The mass polarization in the lowest ⁴P° level of Fe²³⁺, from bounds on energies

Fe²³⁺ has three electrons around a clamped point nucleus of charge Z = 26. In the continuum, H = Σᵢ(pᵢ²/2 − 26/rᵢ) + Σᵢ<ⱼ 1/rᵢⱼ hartree. The sector ⁴P° has spin 3/2, L = 1 and odd parity, with multiplets at E₁ ≤ E₂ ≤ …. Enclose the mean of A = Σᵢ<ⱼ pᵢ·pⱼ in the exact state at E₁.

Bounds, including those on the percentage change in the shift, are rounded outwards (lower ones down, upper ones up). Widths and that change come from the printed bounds.

Let E(s) be the lowest ⁴P° level of H + sA. Using the exact state as a trial function for it gives E(s) ≤ E₁ + s⟨A⟩. So an upper bound on E₁ and a lower bound on E(s) confine ⟨A⟩, from below if s > 0 and from above if s < 0. With 300 Gaussians exp(−Σ aᵢⱼ rᵢ·rⱼ) times one component of a vector u, with u linear in the rᵢ, projected on ⁴P°, E₁ ≤ −493.034875. That state has ⟨A⟩ = −47.47, which isn't a bound. A separate calculation gives E₁ ≥ −493.036 and E₂ ≥ −450.440.

With T the kinetic energy, (Σpᵢ)² ≥ 0 gives A ≥ −T, and Σ(pᵢ − pⱼ)² ≥ 0 gives A ≤ 2T. The virial theorem has ⟨T⟩ = −E₁, so for free −493.036 ≤ ⟨A⟩ ≤ 986.072.

Temple's inequality for H + sA needs a lower bound ρ on its second level. The kinetic energy T + sA is at least (1 − s)T for s > 0, and (1 − 2|s|)T for s < 0. By dilation, −450.440 divided by the same factor will do. It sinks to −493.034875 at s = 0.086 and s = −0.043, which limits the steps. We reoptimize the Gaussians for each s, and use the form of the inequality that weights the residual by inverse kinetic energy, in ball arithmetic. The sixth column is the width of E(s)'s enclosure divided by the size of s.
s | ρ | E(s) ≤ | E(s) ≥ | ⟨A⟩ | width per step | seconds
−0.02 | −469.209 | −492.136115 | −492.137054 | ≤ −44.89 | 0.047 | 15
−0.005 | −454.990 | −492.800731 | −492.801259 | ≤ −46.723 | 0.11 | 14
−0.002 | −452.249 | −492.940454 | −492.940962 | ≤ −46.956 | 0.25 | 13
−0.0005 | −450.891 | −493.011175 | −493.011662 | ≤ −46.42 | 0.97 | 13
0.0005 | −450.666 | −493.058645 | −493.059045 | ≥ −48.340 | 0.80 | 14
0.002 | −451.343 | −493.130320 | −493.130813 | ≥ −47.969 | 0.25 | 13
0.005 | −452.704 | −493.275411 | −493.275907 | ≥ −48.207 | 0.099 | 14
0.02 | −459.633 | −494.035901 | −494.036647 | ≥ −50.09 | 0.037 | 14

The best steps are 0.002 and −0.002, so −47.969 ≤ ⟨A⟩ ≤ −46.956, a width of 0.21% of the kinetic energy. At s = 0 the same inequality gives E₁ ≥ −493.035367, a width of only 4.9×10⁻⁴. The upper bounds at s = 0 and ±0.02 bend as −130s², so a step costs about 130|s| + 4.9×10⁻⁴/|s|. That is least at |s| = 0.0019, where the two sides add up to 1.0, against the actual 1.0.

To first order a nucleus of mass M shifts the level by ⟨(Σpᵢ)²⟩/2M = (−E₁ + ⟨A⟩)/M. With −493.035367 ≤ E₁ ≤ −493.034875, the numerator lies in [445.0, 446.1]. In this level, 1s2s2p at large Z, the momenta are proved to be opposed on average, which takes 9.52 to 9.73% from the shift that reduced masses alone would give.